Sum-rule bounds on the polarizability of NLi₃

NLi₃ is trigonal planar, in the yz plane with one bond along z. It has N–Li = 1.72 Å. Ĥ is the Coulomb Hamiltonian of 8 electrons (8 more are frozen) in 8 orbitals: 3a₁′² 2e′⁴ 1a₂″² of Hartree–Fock (RHF) in aug-cc-pVDZ, and the 4 virtual combinations spanning their coupled response to an electric field along z. Its rounded integrals define a finite-basis problem, not the continuum one. Energies are in Eh, with totals counted from E(RHF) = −76.743 Eh. The Fock levels are 3a₁′ −0.781 (76% on N), 2e′ −0.232 (76% on N), 1a₂″ −0.176 (63% on N), v₁ 0.071 (93% on Li), v₂ 0.111 (100% on Li), v₃ 0.143 (88% on Li) and v₄ 0.269 (80% on Li). Percentages are uncertified weights of orbitals on sets of like atoms and, below, of vectors in excitations i → a of the RHF determinant (only the largest are listed).

ψ is the lowest of 492 ¹A₁ states (in C₂v). An excited state n, at ω above it, has strength s = |⟨n|Z|ψ⟩|², where Z sums the electrons' coordinates. Bound α_zz = 2Σs/ω in atomic units, from the sums m_k = Σsωᵏ, which are expectation values in ψ, and a sharp floor under ω. Bounds are rounded outwards. Widths are taken from the printed bounds; other table entries, intermediate steps and diagnostics use unrounded values.

Z takes ψ into 491 excited ¹A₁ states, as 36% 2e′ → v₁, 35% 1a₂″ → v₂ and 19% 2e′ → v₃. The lowest (84% 2e′ → v₁) has ω ≥ Δ = 0.085. Both ψ and Δ come from an untimed diagonalization, and are then verified. The sums are m₀ = 8.22588, m₁ = 1.19929, m₂ = 0.268932 and m₃ = 0.116260. Putting every ω at Δ gives Unsöld's α_zz ≤ 2m₀/Δ = 16.452/0.085 ≈ 194. The mean is a₁ = m₁/m₀ = 0.14579, so by convexity α_zz ≥ 16.452/0.14579 ≈ 112. With the variance b₁² = m₂/m₀ − a₁² ≈ 0.011437, the worst case is a 2×2 matrix with elements a₁, b₁ and a* that has one level at Δ. That needs a* = 0.085 + 0.011437/(0.14579 − 0.085) ≈ 0.2731, so α_zz ≤ 16.452/(0.14579 − 0.011437/0.2731) ≈ 159. From m₃ the true element is a₂ ≈ 0.6732, and 16.452/(0.14579 − 0.011437/0.6732) ≈ 127 is a lower bound again. In general the sums through m_2k fix k Lanczos steps, and α_zz = 2m₀/(a₁ − b₁²/(a₂ − b₂²/…)). As the derivatives of 1/ω alternate in sign, this is too low when cut off after a_k (Gauss), and too high when closed by the a* that puts a pole at Δ (Radau):
k | a_k | b_k | a* | α_zz ≥ | ≤ | width/middle
1 | 0.1458 | 0.1069 | 0.2731 | 112 | 159 | 35%
2 | 0.6732 | 0.4093 | 0.5038 | 127 | 147 | 15%
3 | 1.257 | 0.6205 | 0.5959 | 132.0 | 140.5 | 6.2%
4 | 1.373 | 0.7838 | 0.8758 | 133.7 | 138.2 | 3.3%
5 | 1.668 | 1.011 | 1.376 | 134.8 | 137.5 | 2.0%
6 | 2.101 | 1.054 | 1.618 | 135.7 | 137.2 | 1.1%
7 | 2.520 | 1.164 | 1.587 | 136.32 | 137.10 | 0.57%
8 | 3.283 | 1.593 | 1.581 | 136.54 | 137.01 | 0.34%
9 | 3.642 | 2.130 | 2.286 | 136.64 | 136.95 | 0.23%

The 9 steps take 2 ms. At k = 2, Gauss puts the rounded strengths 7.924 at 0.125 and 0.302 at 0.694, and Radau 5.041 at 0.085, 3.110 at 0.223 and 0.075 at 1.014. The uncertified spectrum's main lines are 2.37 at 0.086 (84% 2e′ → v₁), 3.20 at 0.120 (86% 1a₂″ → v₂) and 2.14 at 0.164 (75% 2e′ → v₃). Radau's pole at Δ gives 81% of its bound, and the real level 40% of α_zz. The upper side has 52% of the unrounded slack. The oscillator strengths sum to 2m₁ = 2.40, against 8 active electrons.

For comparison, coupled Hartree–Fock with all electrons and all of aug-cc-pVDZ gives α_zz = 86.0 (uncertified). At a frequency ν < 0.085, 2/ω becomes 1/(ω − ν) + 1/(ω + ν). At k = 9, the ν² coefficient of α_zz lies in [11917, 12345], and α_zz(ν) in:
ν | k = 1 | k = 2 | k = 9
0.025 | [116, 173] | [133, 159] | [144.59, 145.25]
0.051 | [128, 241] | [153, 215] | [178.9, 183.1]
0.076 | [154, 743] | [202, 624] | [315, 412]

Changing N–Li from 1.72 Å, with new orbitals:
N–Li | Δ | m₀ | a₁ | b₁ | α_zz at k = 1 | at k = 9
1.50 Å | 0.105 | 6.992 | 0.1733 | 0.116 | [80.7, 108.6] | [95.87, 95.98]
2.00 Å | 0.058 | 10.10 | 0.1149 | 0.103 | [175, 283] | [232.8, 234.3]

So α_zz rises at each step from 1.50 Å to 2.00 Å.